Casimir bounds for Ni₇Cu₂ as a 9-site fragment of the kagome lattice

Sites 1, 3, 4, 6, 7, 8, 9 are Ni²⁺ (s = 1); sites 2, 5 are Cu²⁺ (s = 1/2). H = Σ J Sᵢ·Sⱼ over 12 bonds (model values, cm⁻¹):
J = 60 on 2–3, 4–5
J = 40 on 2–6, 5–7
J = 12 on 1–3, 1–4, 3–4, 3–6, 4–7, 6–8, 7–9, 8–9
Bound E₀, the lowest of its 8748 energies, by splitting H into solvable pieces.

Bounds are rounded outwards (lower ones down, upper ones up). Gaps, the slack and its shares come from the printed numbers.

If H is a sum of pieces, E₀ is at least the sum of their lowest eigenvalues. S(A) sums the spins on the sites A, so S(A)² = Σ s(s+1) + 2Σ Sᵢ·Sⱼ. Two such spins of sizes a and b, coupled to c (written a ⊗ b → c), have S(A)·S(B) = [c(c+1) − a(a+1) − b(b+1)]/2. Images are under (2 5)(3 4)(6 7)(8 9).

Minimizing each bond, E₀ ≥ −8×12×1×(1 + 1) − 2×60×(1/2)×(1 + 1) − 2×40×(1/2)×(1 + 1) = −392. That would need S₃·S(1,2,4,6) = −3×2 − 1 = −7, below its minimum −4.5.

A star is a site with some of its neighbours. A linear program shares the couplings among stars:
  6 S₃·S(1,2,4) ≥ −6×1×(5/2 + 1) = −21; likewise S₄·S(1,3,5)
  6 S₃·S(1,2,6) ≥ −6×1×(5/2 + 1) = −21; likewise S₄·S(1,5,7)
  6 S₆·S(2,3,8) ≥ −6×1×(5/2 + 1) = −21; likewise S₇·S(4,5,9)
  34 S₂·S(3,6) ≥ −34×(1/2)×(2 + 1) = −51; likewise S₅·S(4,7)
  6 S₈·S(6,9) ≥ −6×1×(2 + 1) = −18; likewise S₉·S(7,8)
  14 S₂·S₃ ≥ −14×(1/2)×(1 + 1) = −14; likewise S₄·S₅
Pairs in several pieces get their full J: 2×6 = 12 on 1–3, 3–4, 3–6, 6–8, 8–9; 34 + 14 + 2×6 = 60 on 2–3; 34 + 6 = 40 on 2–6 (and pairs equivalent by symmetry). So E₀ ≥ −2×21 − 2×21 − 2×21 − 2×51 − 2×18 − 2×14 = −292. No weights do better: ⟨Sᵢ·Sⱼ⟩ = −1.5 on 1–3, 1–4; −1 on 2–3, 3–4, 3–6, 4–5, 4–7, 8–9; −0.5 on 2–6, 5–7; −2 on 6–8, 7–9 obeys all such inequalities at this energy. But it makes S(1,3,4)² = 6 + 2×(−2×1.5 − 1) = −2, below its minimum 0.

Adding triangles:
  6 S(1,3,4)² ≥ 0
  22 S₂·S(3,6) ≥ −22×(1/2)×(2 + 1) = −33; likewise S₅·S(4,7)
  6 S(2,3,6)² ≥ 6×(1/2)×(3/2) = 4.5; likewise S(4,5,7)²
  6 S₆·S(2,8) ≥ −6×1×(3/2 + 1) = −15; likewise S₇·S(5,9)
  6 S₈·S(6,9) ≥ −6×1×(2 + 1) = −18; likewise S₉·S(7,8)
  26 S₂·S₃ ≥ −26×(1/2)×(1 + 1) = −26; likewise S₄·S₅
Pairs in several pieces get their full J: 26 + 22 + 12 = 60 on 2–3; 22 + 12 + 6 = 40 on 2–6; 2×6 = 12 on 6–8, 8–9 (and pairs equivalent by symmetry). Subtract the squares' s(s+1) terms, 42×2 + 12×0.75 = 93. So E₀ ≥ −2×33 + 2×4.5 − 2×15 − 2×18 − 2×26 − 93 = −268.

S(A)², S(B)² and S(A)·S(B) commute, so mixed pieces are solvable too, bonded or not:
  −S(2,3)·S(6,8) + 7 S(2,3)² + 0.25 S(6,8)² is least at 1/2 ⊗ 1 → 3/2: −0.5 + 7×0.75 + 0.25×2 = 5.25 [2 images]
  4 S(2,6)·S(3,8) + 4 S(2,6)² + 0.5 S(3,8)² is least at 3/2 ⊗ 2 → 1/2: 4×(−4.5) + 4×3.75 + 0.5×6 = 0 [2 images]
  6 S₃·S(1,2,4) + 2 S(1,2,4)² is least at 1 ⊗ 3/2 → 1/2: 6×(−2.5) + 2×3.75 = −7.5 [2 images]
  −4 S₂·S(1,4) + S(1,4)² is least at 1/2 ⊗ 1 → 3/2: −4×0.5 + 2 = 0 [2 images]
  36 S₂·S(3,6) + 4.5 S(3,6)² is least at 1/2 ⊗ 2 → 3/2: 36×(−1.5) + 4.5×6 = −27 [2 images]
  −3 S₂·S(6,8) + 0.75 S(6,8)² is least at 1/2 ⊗ 1 → 3/2: −3×0.5 + 0.75×2 = 0 [2 images]
  6 S₈·S(6,9) ≥ −6×1×(2 + 1) = −18; likewise S₉·S(7,8)
Pairs in several pieces get their full J: 4 − 4 = 0 on 1–2, 2–4; 6 + 4 + 2 = 12 on 1–3; 36 + 14 + 6 + 4 = 60 on 2–3; 36 + 8 − 1 − 3 = 40 on 2–6; 4 − 1 − 3 = 0 on 2–8; 2×6 = 12 on 3–4, 8–9; 9 + 4 − 1 = 12 on 3–6; 1 − 1 = 0 on 3–8; 6 + 4 + 1.5 + 0.5 = 12 on 6–8 (and pairs equivalent by symmetry). Subtract the squares' s(s+1) terms, 26×0.75 + 58×2 = 135.5. So E₀ ≥ 2×5.25 − 2×7.5 − 2×27 − 2×18 − 135.5 = −230.

Any state's mean energy bounds E₀ from above. A collinear state with 2, 4, 7, 8 down frustrates 1–3, 3–6, 4–7 and gives −2×30 − 2×20 − 5×12 + 3×12 = −124. In a coupled state Sᵢ acts as gᵢS(A) (projection theorem), with g = 1 at first. Joining A to B adds the energy K times the product S(A)·S(B), where K = Σ J gᵢgⱼ over the bonds between them:
  Align S(6,9) to 2: g = 1/2.
  Align S(7,8) to 2: g = 1/2.
  S₂ with S₃, 1/2 ⊗ 1 → 1/2: product (0.75 − 0.75 − 2)/2 = −1, K = 60, energy −60; g scales by (0.75 − 1)/0.75 = −1/3 and 4/3.
  S₁ with S(2,3), 1 ⊗ 1/2 → 1/2: product (0.75 − 2 − 0.75)/2 = −1, K = 12×(4/3) = 16, energy −16; g scales by (2 − 1)/0.75 = 4/3 and −1/3.
  S(1,2,3) with S₅, 1/2 ⊗ 1/2 → 1: product (2 − 0.75 − 0.75)/2 = 0.25, K = 0, energy 0; g scales by 1/2 and 1/2.
  S(6,9) with S(7,8), 2 ⊗ 2 → 0: product (0 − 6 − 6)/2 = −6, K = 3×12×(1/2)×(1/2) = 9, energy −54.
  S(1,2,3,5) with S₄, 1 ⊗ 1 → 0: product (0 − 2 − 2)/2 = −2, K = 12×(2/3) + 12×(−2/9) + 60×(1/2) = 106/3, energy −212/3.
So E₀ ≤ −60 − 16 − 54 − 212/3 = −602/3, with S = 0.

method | certified E₀ | relative gap to −212.48
12 bonds | ≥ −392.00 | 84%
+ 35 stars | ≥ −292.00 | 37%
+ 3 triangles | ≥ −268.00 | 26%
14 pieces as above | ≥ −230.00 | 8.2%
SDP, ⟨O†O⟩ ≥ 0 for O linear in the spins (20 moments, <0.1 s) | ≥ −303.94 | 43%
SDP, O quadratic (330 moments, 0.1 s) | ≥ −215.71 | 1.5%
collinear | ≤ −124.00 | 42%
coupled | ≤ −200.66 | 5.6%
diagonalization (blocks ≤ 385, <0.1 s) | −212.49 to −212.48 | 0

Uncertified ⟨Sᵢ·Sⱼ⟩, averaged over images, in the ground state (coupled state in brackets): −1.254 (−1.333) on 1–3, −0.887 (−1.000) on 2–3, −0.409 (0.000) on 2–6, 0.156 (0.444) on 3–4, 0.392 (0.000) on 3–6, −1.669 (−1.500) on 6–8, −1.206 (−1.500) on 8–9. The last split's slack, −212.48 + 230 = 17.52, divides among its pieces by how far their means in that state (from unrounded correlations) exceed their minima:
piece | mean | minimum | share with images
36 S₂·S(3,6) + 4.5 S(3,6)² | −25.13 | −27 | 21%
−S(2,3)·S(6,8) + 7 S(2,3)² + 0.25 S(6,8)² | 7.1 | 5.25 | 21%
4 S(2,6)·S(3,8) + 4 S(2,6)² + 0.5 S(3,8)² | 1.8 | 0 | 21%
6 S₃·S(1,2,4) + 2 S(1,2,4)² | −6.26 | −7.5 | 14%
−3 S₂·S(6,8) + 0.75 S(6,8)² | 0.92 | 0 | 11%
6 S₈·S(6,9) | −17.25 | −18 | 9%
−4 S₂·S(1,4) + S(1,4)² | 0.32 | 0 | 4%
Rounding makes the shares total 101%.

Diagonalization finds S = 0 for the ground state. It puts other total spins, led by 1, above −206.44, so at least 6.04 cm⁻¹ higher.